20 bosons in a tilted double well with repulsion: bounds from sums of squares

20 bosons share two modes, with hopping 0.04, energy offset 2 and on-site interaction U = 1. S_z is half the population difference, and a constant is dropped. On the 21 states of S = 10, with [S_x, S_y] = iS_z,
H = S_z² − 0.08 S_x + 2 S_z.
Bound the lowest eigenvalue E.

Bounds are rounded outwards (lower ones down, upper ones up). Gaps and percentages come from the printed numbers, unless stated otherwise.

A coherent state along the unit vector n has ⟨S_x²⟩ = 95 n_x² + 5, so ⟨H⟩ = 95 n_z² − 0.8 n_x + 20 n_z + 5. At n = (√0.99, 0, −0.1), E ≤ 3.16. At the unrounded minimum the curvatures of ⟨H⟩/S are 0.08044 and 18.87, so harmonic fluctuations would lower its 3.152 by (√18.87 − √0.08044)²/4, to −0.970 (uncertified). With m the projection on the unrounded best n, the states m = 9 and 8 lie 9.48 and 18.0 above m = 10, and |⟨10|H|8⟩| ≈ 6.82. Mixing m ≥ 8 gives E ≤ 0.857, m ≥ 6 gives E ≤ −0.001, m ≥ 2 gives E ≤ −0.702 and m ≥ −6 gives E ≤ −1.139.

Berezin–Lieb. H is an integral over coherent-state projectors, which resolve the identity, of a function found by S_x → 11 n_x and S_x² → 11·11.5 n_x² − 5.5. So E is at least that function's minimum on the sphere. The function is 126.5 n_z² − 0.88 n_x + 22 n_z − 5.5. Adding 0.3795 (n² − 1) and completing squares, E ≥ −5.5 − 0.3795 − 0.44²/0.3795 − 11²/126.8795 ≥ −7.35.

Real squares. Adding 0.004 times the Casimir S_x² + S_y² + S_z² = 110 gives H + 0.44 = 0.004 S_x² + 0.004 S_y² + 1.004 S_z² − 0.08 S_x + 2 S_z. Completing each square, E ≥ −0.44 − 0.04²/0.004 − 1²/1.004 ≥ −1.84. Equality would need the sharp values S_x = 10, S_y = 0 and S_z ≈ −0.996, against ΔS_y ΔS_z ≥ |⟨S_x⟩|/2 = 5.

Complex squares are positive too, and bring in the commutators:
A = 0.0025 S_x − 0.015, A†A = 0.00000625 S_x² − 0.000075 S_x + 0.000225,
B = 1.0025 S_z − 0.05 iS_y + 1, B†B = 0.0025 S_y² + 1.00500625 S_z² − 0.050125 S_x + 2.005 S_z + 1.
With 0.0025 times the Casimir,
H + 0.275 = 0.0025 S_x² + 0.0025 S_y² + 1.0025 S_z² − 0.08 S_x + 2 S_z = A†A/0.0025 + B†B/1.0025 + r S_y² − 0.015²/0.0025 − 1²/1.0025,
where r = 0.0025 − 0.05²/1.0025 ≈ 6.2×10⁻⁶ > 0. So E ≥ −0.275 − 0.015²/0.0025 − 1²/1.0025 ≥ −1.363.

Diagonalization gives E ≤ −1.28108, which is about 4.43 below the best coherent state's 3.152. Gaps are shares of that 4.43. The ground state's unrounded moments give ⟨A†A/0.0025⟩ ≈ 0.069, ⟨B†B/1.0025⟩ ≈ 0.012 and ⟨r S_y²⟩ ≈ 0.00029. The harmonic estimate is too high by 7.0%. The best sums of squares of polynomials of degree d in the spin give these bounds, beside the (uncertified) moments of their dual solutions. Each row has its own certificate, which isn't printed, so d = 1 can beat the rounded squares above.
d | operators | E ≥ | gap | ⟨S_x²⟩ | ⟨S_y²⟩ | ⟨S_z²⟩ | ⟨S_x⟩ | ⟨S_z⟩ | time
1 | 4 | −1.36139 | 1.8% | 42.27 | 66.58 | 1.15 | 6.50 | −1.00 | 20 ms
2 | 9 | −1.28711 | 0.14% | 61.39 | 47.42 | 1.19 | 6.00 | −1.00 | 50 ms
3 | 16 | −1.28109 | 0.00023% | 62.34 | 46.47 | 1.19 | 5.91 | −1.00 | 0.2 s
exact | – | −1.28109 | – | 62.34 | 46.47 | 1.19 | 5.91 | −1.00 | –

For other spins, with the linear terms multiplied by S/10, the energy, that scale and each method's gap are below. The row S = 10 uses the figures above, and the others unrounded ones.
S | E ≤ | scale | Berezin–Lieb | real squares | d = 1 | d = 2
5/2 | 0.00 | 1.12 | 167% | 11% | 5.7% | 5.5%
5 | −0.11 | 2.14 | 157% | 17% | 8.2% | 7.4%
10 | −1.28 | 4.43 | 137% | 13% | 1.8% | 0.14%
20 | −6.05 | 8.77 | 134% | 14% | 1.3% | 0.074%
40 | −26.41 | 17.5 | 131% | 14% | 0.68% | ≤0.01%